Consistent marginals for the spin-½ XY chain

Each site n ∈ ℤ has a spin Sₙ of length ½ (ħ = 1), and

H = Σₙ [−SˣₙSˣₙ₊₁ − 0.5 SʸₙSʸₙ₊₁].

Bound the ground-state energy per site, e, by requiring a cluster's density matrix to look translation invariant.

Gaps and percentages come from the printed, rounded numbers.

On S₁…S₄, sharing each term equally among its copies gives

K = −(1/3) (Sˣ₁Sˣ₂ + Sˣ₂Sˣ₃ + Sˣ₃Sˣ₄) − (1/6) (Sʸ₁Sʸ₂ + Sʸ₂Sʸ₃ + Sʸ₃Sʸ₄),

whose translates add up to H. The sectors of K begin at −0.28965 for even parity of the number of steps down from all spins up and −0.255 for odd. So e ≥ −0.2897 (bounds are verified and rounded outwards). Averaged over translations, the true state has the same reduced density matrix (marginal) on S₁S₂S₃ and S₂S₃S₄, and minimizing ⟨K⟩ under that condition raises the bound to −0.2796. To see what matters, each row below requires one more operator to have the same mean on all its copies in the cluster. Each was picked for its gain and simplicity, from up to 13 tried at that step.

operator | copies' means in the previous optimal density matrix | e ≥ | part of the full gain so far
SˣₙSˣₙ₊₁ | 0.243, 0.177, 0.243 | −0.2796 | 100%

The multipliers of these conditions add terms that cancel between translates. Rounded, they give the certificate

K′ = −Sˣ₂Sˣ₃ − 0.25 Sʸ₁Sʸ₂ − 0.25 Sʸ₃Sʸ₄.

The sectors of K′ begin at −√5/8 ≈ −0.27951 for even parity and −√5/8 ≈ −0.27951 for odd. So e ≥ −0.2796.

On S₁…S₅, equal shares give −0.27362, and equal marginals on S₁…S₄ and S₂…S₅ give −0.26934.

operator | copies' means in the previous optimal density matrix | e ≥ | part of the full gain so far
SˣₙSˣₙ₊₁ | 0.239, 0.214, 0.214, 0.239 | −0.26958 | 94%
SʸₙSʸₙ₊₁ | 0.091, 0.079, 0.079, 0.091 | −0.26934 | 100%

Rounded, the multipliers of these conditions give

K″ = −0.1 Sˣ₁Sˣ₂ − 0.4 Sˣ₂Sˣ₃ − 0.4 Sˣ₃Sˣ₄ − 0.1 Sˣ₄Sˣ₅ − 0.1 Sʸ₁Sʸ₂ − 0.15 Sʸ₂Sʸ₃ − 0.15 Sʸ₃Sʸ₄ − 0.1 Sʸ₄Sʸ₅.

The sectors of K″ begin at −(2 + √77)/40 ≈ −0.269374 for even parity and −(2 + √77)/40 ≈ −0.269374 for odd. So e ≥ −0.26938. The last row's −0.26934 uses the multipliers before rounding, in a separate certificate.

Matrix-product states of bond dimension χ give e ≤ −0.2656 (χ = 2) and −0.2658 (χ = 4 to 32). The best product state found has −0.2500, so the correlation energy is about 0.0158. The table's three lower bounds impose no condition, equal means for the terms of H, and equal marginals. The gap from the third to −0.2658 is given relative to the correlation energy.

cluster | states | no condition | terms of H | marginals | gap | time
S₁S₂ | 4 | −0.375 | −0.375 | −0.375 | 691% | 0.01 s
S₁S₂S₃ | 8 | −0.2796 | −0.2796 | −0.2796 | 87% | 0.01 s
S₁…S₄ | 16 | −0.2897 | −0.2796 | −0.2796 | 87% | 0.02 s
S₁…S₅ | 32 | −0.27362 | −0.26934 | −0.26934 | 22% | 0.04 s
S₁…S₆ | 64 | −0.277 | −0.26934 | −0.26934 | 22% | 0.09 s
S₁…S₇ | 128 | −0.2712 | −0.2670 | −0.2670 | 7.6% | 0.5 s

Hence −0.2670 ≤ e ≤ −0.2658. The lower bound comes from the marginals on S₁…S₇, by a separate certificate that is not printed. On S₁…S₇, operators outside H add nothing to the digits of −0.2670.

uncertified mean | optimum on 4 spins | on 7 | trial state
SˣₙSˣₙ₊₁ | 0.224 | 0.231 | 0.234
SʸₙSʸₙ₊₁ | 0.112 | 0.073 | 0.065

The optimum has entropy under 0.01 bits on S₁…S₄ but 1.00 on S₁S₂S₃, a drop that no translation-invariant state can have. On S₁…S₇ the drop is 0.17 bits.

With coefficient g on O = SʸₙSʸₙ₊₁, equal marginals within S₁…S₆ and freshly optimized trial states with χ ≤ 16 give:

g | e ≥ | e ≤ | product state | gap | ⟨O⟩ at the optimum | in the trial state
−0.25 | −0.25440 | −0.25392 | −0.25000 | 12% | 0.037 | 0.032
−0.5 | −0.26934 | −0.2658 | −0.2500 | 22% | 0.083 | 0.065
−0.75 | −0.2961 | −0.2866 | −0.2500 | 26% | 0.130 | 0.102
−1 | −0.334 | −0.318 | −0.250 | 24% | 0.167 | 0.158
−1.5 | −0.429 | −0.417 | −0.375 | 29% | 0.209 | 0.219